A parabolic quantum dot with Dresselhaus coupling in a magnetic field

An electron in the continuum plane has H = ½π² + 2r² + (1/3)(σ_xπ_x − σ_yπ_y) − 0.1σ_z, with π = p + 1.5(−y, x) for a field B = 3, Pauli matrices σ and ħ = m = e = 1. Enclose E, the lowest level with J = L_z − σ_z/2 = 3/2.

Bounds, including intermediate ones, are rounded outwards (lower ones down, upper ones up). Relative gaps and percentages come from the printed numbers.

The Fock–Darwin frequencies are Ω = √(4 + 2.25) = 2.5 and Ω ± B/2 = 4 and 1. With n₊ and n₋ circular quanta, L_z = n₊ − n₋ and the energy is 2.5 + 4n₊ + n₋ − 0.1σ_z. The coupling raises n₊ while turning ↓ to ↑, with the squared element (1/3·4)²(n₊ + 1)/2.5 = (32/45)(n₊ + 1), and raises n₋ while turning ↑ to ↓, with (2/45)(n₋ + 1). The sector is a chain with energies aᵢ and bonds bᵢ from i to i + 1:
i | n₊, n₋, spin | aᵢ | bᵢ²
0 | 1, 0, ↓ | 6.6 | 64/45
1 | 2, 0, ↑ | 10.4 | 2/45
2 | 2, 1, ↓ | 11.6 | 32/15
3 | 3, 1, ↑ | 15.4 | 4/45
4 | 3, 2, ↓ | 16.6 | 128/45
5 | 4, 2, ↑ | 20.4 | 2/15

Read as a gauge field, the coupling costs 1/9, and the diamagnetic inequality gives H ≥ 2 − 1/9 − 0.1 = 161/90. Completing a square on each mode instead leaves 2.5 + 0.1 − 8/45 for ↓ and 2.5 − 0.1 − 2/45 for ↑, so H ≥ 106/45.

Cutting the chain gives upper bounds. For lower bounds, Cauchy–Schwarz trades each bond b of the tail for shifts −w and −b²/w of its two sites. If the tail then stays above ε, there are at most as many levels below ε as negative pivots dᵢ = aᵢ − ε − bᵢ²/dᵢ₊₁.

Keep 3 sites, with w alternating between 0.24 and 0.0089 from b₂ on. Site 3 becomes 15.4 − 0.0089 − (32/15)/0.24 ≥ 6.502211, and site 4 becomes 16.6 − 0.24 − (4/45)/0.0089 ≥ 6.372484. Every two sites these rise by 2.0 and 0.0062. At ε = 6.256071:
  d₂ = 5.343929 − 0.24 ≈ 5.10393
  d₁ = 4.143929 − (2/45)/5.10393 ≈ 4.13522111
  d₀ = 0.343929 − (64/45)/4.13522111 ≈ 0.000000058
With no negative pivots, E ≥ 6.256071. The plain cut at ε = 6.256102 has
  d₂ = 5.343898
  d₁ = 4.143898 − (2/45)/5.344 ≈ 4.135581
  d₀ = 0.343898 − (64/45)/4.135581 ≈ −0.0000010
With one negative pivot, E ≤ 6.256102.

Keep 4 sites, with w alternating between 0.0089 and 0.21 from b₃ on. Site 4 becomes 16.6 − 0.21 − (4/45)/0.0089 ≥ 6.402484394, and site 5 becomes 20.4 − 0.0089 − (128/45)/0.21 ≥ 6.846126455. Every two sites these rise by 0.0062 and 1.6. At ε = 6.256071899:
  d₃ = 9.143928101 − 0.0089 ≈ 9.13503
  d₂ = 5.343928101 − (32/15)/9.13503 ≈ 5.110395
  d₁ = 4.143928101 − (2/45)/5.110395 ≈ 4.13523123
  d₀ = 0.343928101 − (64/45)/4.13523123 ≈ 0.00000000046
With no negative pivots, E ≥ 6.256071899. The plain cut at ε = 6.256071930 has
  d₃ = 9.14392807
  d₂ = 5.34392807 − (32/15)/9.14392807 ≈ 5.110622064
  d₁ = 4.14392807 − (2/45)/5.110622064 ≈ 4.13523158572
  d₀ = 0.34392807 − (64/45)/4.13523158572 ≈ −0.00000000095
With one negative pivot, E ≤ 6.256071930.

In exact arithmetic, with gaps relative to the oscillator energy 2.5:
sites | first w | lower | upper | relative gap | seconds
1 | 0.35 | 6.24 | 6.61 | 0.15 | 0.04
2 | 0.0089 | 6.25605 | 6.25674 | 2.8e-4 | 0.04
3 | 0.24 | 6.256071 | 6.256102 | 1.2e-5 | 0.04
4 | 0.0089 | 6.256071899 | 6.256071930 | 1.2e-8 | 0.04

The eigenstate's weights on sites 0 to 3 are about 0.92309, 0.07677, 1.3e-4 and 3.3e-6 (uncertified). They give ⟨σ_z⟩ ≈ −0.846. Second-order perturbation theory from site 0 gives 6.6 − (64/45)/3.8 ≈ 6.2257, which is below the best lower bound by 1.2% of 2.5.

The lowest level at six values of J:
J | without the coupling | lower | upper
3/2 | 6.6 | 6.25607 | 6.25608
1/2 | 2.6 | 2.42089 | 2.42090
−1/2 | 2.4 | 2.35955 | 2.35956
−3/2 | 3.4 | 3.32185 | 3.32186
−5/2 | 4.4 | 4.28640 | 4.28641
−7/2 | 5.4 | 5.25283 | 5.25284
Of these, J = −1/2 is the lowest. Any other J has n₊ ≥ 2 or n₋ ≥ 4, so its quanta carry at least 4. Completing squares with a share 0.2 of that energy absorbs the coupling, and leaves at least 2.5 + 0.8·4 + min(0.1 − (8/45)/0.2, −0.1 − (2/45)/0.2) ≥ 4.911, so J = −1/2 is the ground state.